Completing the square for a cosine potential between two walls

(a) A particle on 0 < θ < π, with ψ = 0 at both ends, has H = −d²/dθ² + V with V = 2 cos θ − 6 cos 2θ (ħ²/2m = 1). E₀ is its lowest energy. Bound E₀ from below by factorizing H, and from above by a trial state.
(b) As in (a), with V = 2 cos θ − 10 cos 2θ.

Bounds are rounded outwards (lower ones down, upper ones up). Gaps, and the percentages by which bounds miss, come from the rounded numbers as printed.

(a) Writing ψ = f(θ) sin θ turns H into −∇² + V on f, where ∇²f = f″ + 2f′ cot θ, with weight sin²θ, and V gains the constant 1. With c = cos θ ∈ [−1, 1] and the constant 1 included, V = −12c² + 2c + 7.

For real W(θ), integrating ‖f′ + Wf‖² by parts gives H = A†A + U, with A = d/dθ + W and U = V + div W − W², where div W = W′ + 2W cot θ. As A†A ≥ 0, E₀ ≥ inf U, and a number lies under U if the difference can be written with no negative term.

With W = ac sin θ, U = a²c⁴ + (−a² + 4a − 12)c² + 2c + 7 − a, and inf U is largest near a = 2.91. For W = 3c sin θ,
  div W = 12c² − 3 and W² = 9c² − 9c⁴
  U = 9c⁴ − 9c² + 2c + 4
  U − 1/4 = 9c⁴ − 9c² + 2c + 15/4 = 9(c² − 7/12)² + (3/2)(c + 2/3)² + 1/48 ≥ 0
so E₀ ≥ 1/4 = 0.25.

With W = (bc + a) sin θ, U = b²c⁴ + 2abc³ + (a² − b² + 4b − 12)c² + (−2ab + 3a + 2)c − a² − b + 7, and inf U is largest near a = −0.860 and b = 2.10. For W = (7c/3 − 2/3) sin θ,
  div W = 28c²/3 − 2c − 7/3 and W² = −49c⁴/9 + 28c³/9 + 5c² − 28c/9 + 4/9
  U = 49c⁴/9 − 28c³/9 − 23c²/3 + 28c/9 + 38/9
  U − 7/12 = (c + 3/4)²[(49/9)(c − 29/28)² + 25/312] + (125/468)(c + 43/40)² ≥ 0
so E₀ ≥ 7/12 > 0.58.

Upper bound. The mean energy of any trial state is at least E₀. Take f = 1 − 2c, so that f′ = 2 sin θ. Averaging over the normalized measure, ⟨cⁿ⁺²⟩/⟨cⁿ⟩ = (n + 1)/(n + 4) and odd moments vanish, so ⟨c²⟩ = 1/4 and ⟨c⁴⟩ = 1/8. Then
  norm = ⟨4c² − 4c + 1⟩ = 1 + 1 = 2
  kinetic = ⟨−4c² + 4⟩ = −1 + 4 = 3
  potential = ⟨−48c⁴ + 56c³ + 8c² − 26c + 7⟩ = −6 + 2 + 7 = 3
and E₀ ≤ (3 + 3)/2 = 3.

A more flexible state does better. Take f = 1 − 3c + 4c², so that f′ = (3 − 8c) sin θ. With ⟨c⁶⟩ = 5/64 as well,
  norm = ⟨16c⁴ − 24c³ + 17c² − 6c + 1⟩ = 2 + 17/4 + 1 = 29/4
  kinetic = ⟨−64c⁴ + 48c³ + 55c² − 48c + 9⟩ = −8 + 55/4 + 9 = 59/4
  potential = ⟨−192c⁶ + 320c⁵ − 140c⁴ − 62c³ + 95c² − 40c + 7⟩ = −15 − 35/2 + 95/4 + 7 = −7/4
and E₀ ≤ (59/4 − 7/4)/(29/4) = 52/29 < 1.80.

So 0.58 ≤ E₀ ≤ 1.80, a gap of 13% of the zero-point energy (9.41). Numerically (uncertified) E₀ ≈ 1.408. On the same scale the lower bounds 0.25 and 0.58 miss it by 12% and 8.8%, and the upper bounds 3.00 and 1.80 by 17% and 4.2%. In the numerical state, and for the last W, ⟨A†A⟩ makes up 20% of E₀ − 7/12 and ⟨U − 7/12⟩ the other 80%.

(b) With c = cos θ ∈ [−1, 1] and the constant 1 included, V = −20c² + 2c + 11.

With W = ac sin θ, U = a²c⁴ + (−a² + 4a − 20)c² + 2c + 11 − a, and inf U is largest near a = 3.93. For W = 4c sin θ,
  div W = 16c² − 4 and W² = 16c² − 16c⁴
  U = 16c⁴ − 20c² + 2c + 7
  U + 7/8 = 16c⁴ − 20c² + 2c + 63/8 = 16(c² − 2/3)² + (4/3)(c + 3/4)² + 1/72 ≥ 0
so E₀ ≥ −7/8 > −0.88.

Upper bound. Take f = 1 − 5c, so that f′ = 5 sin θ. Averaging over the normalized measure, ⟨cⁿ⁺²⟩/⟨cⁿ⟩ = (n + 1)/(n + 4) and odd moments vanish, so ⟨c²⟩ = 1/4 and ⟨c⁴⟩ = 1/8. Then
  norm = ⟨25c² − 10c + 1⟩ = 25/4 + 1 = 29/4
  kinetic = ⟨−25c² + 25⟩ = −25/4 + 25 = 75/4
  potential = ⟨−500c⁴ + 250c³ + 235c² − 108c + 11⟩ = −125/2 + 235/4 + 11 = 29/4
and E₀ ≤ (75/4 + 29/4)/(29/4) = 104/29 < 3.59.

A more flexible state does better. Take f = 1 − 6c + 13c², so that f′ = (6 − 26c) sin θ. With ⟨c⁶⟩ = 5/64 as well,
  norm = ⟨169c⁴ − 156c³ + 62c² − 12c + 1⟩ = 169/8 + 31/2 + 1 = 301/8
  kinetic = ⟨−676c⁴ + 312c³ + 640c² − 312c + 36⟩ = −169/2 + 160 + 36 = 223/2
  potential = ⟨−3380c⁶ + 3458c⁵ + 307c⁴ − 1352c³ + 638c² − 130c + 11⟩ = −4225/16 + 307/8 + 319/2 + 11 = −883/16
and E₀ ≤ (223/2 − 883/16)/(301/8) = 901/602 < 1.50.

So −0.88 ≤ E₀ ≤ 1.50, a gap of 19% of the zero-point energy (12.4). Numerically (uncertified) E₀ ≈ 0.381. On the same scale the lower bound misses it by 10%, and the upper bounds 3.59 and 1.50 by 26% and 9.0%. In the numerical state, ⟨A†A⟩ makes up 31% of E₀ + 7/8 and ⟨U + 7/8⟩ the other 69%.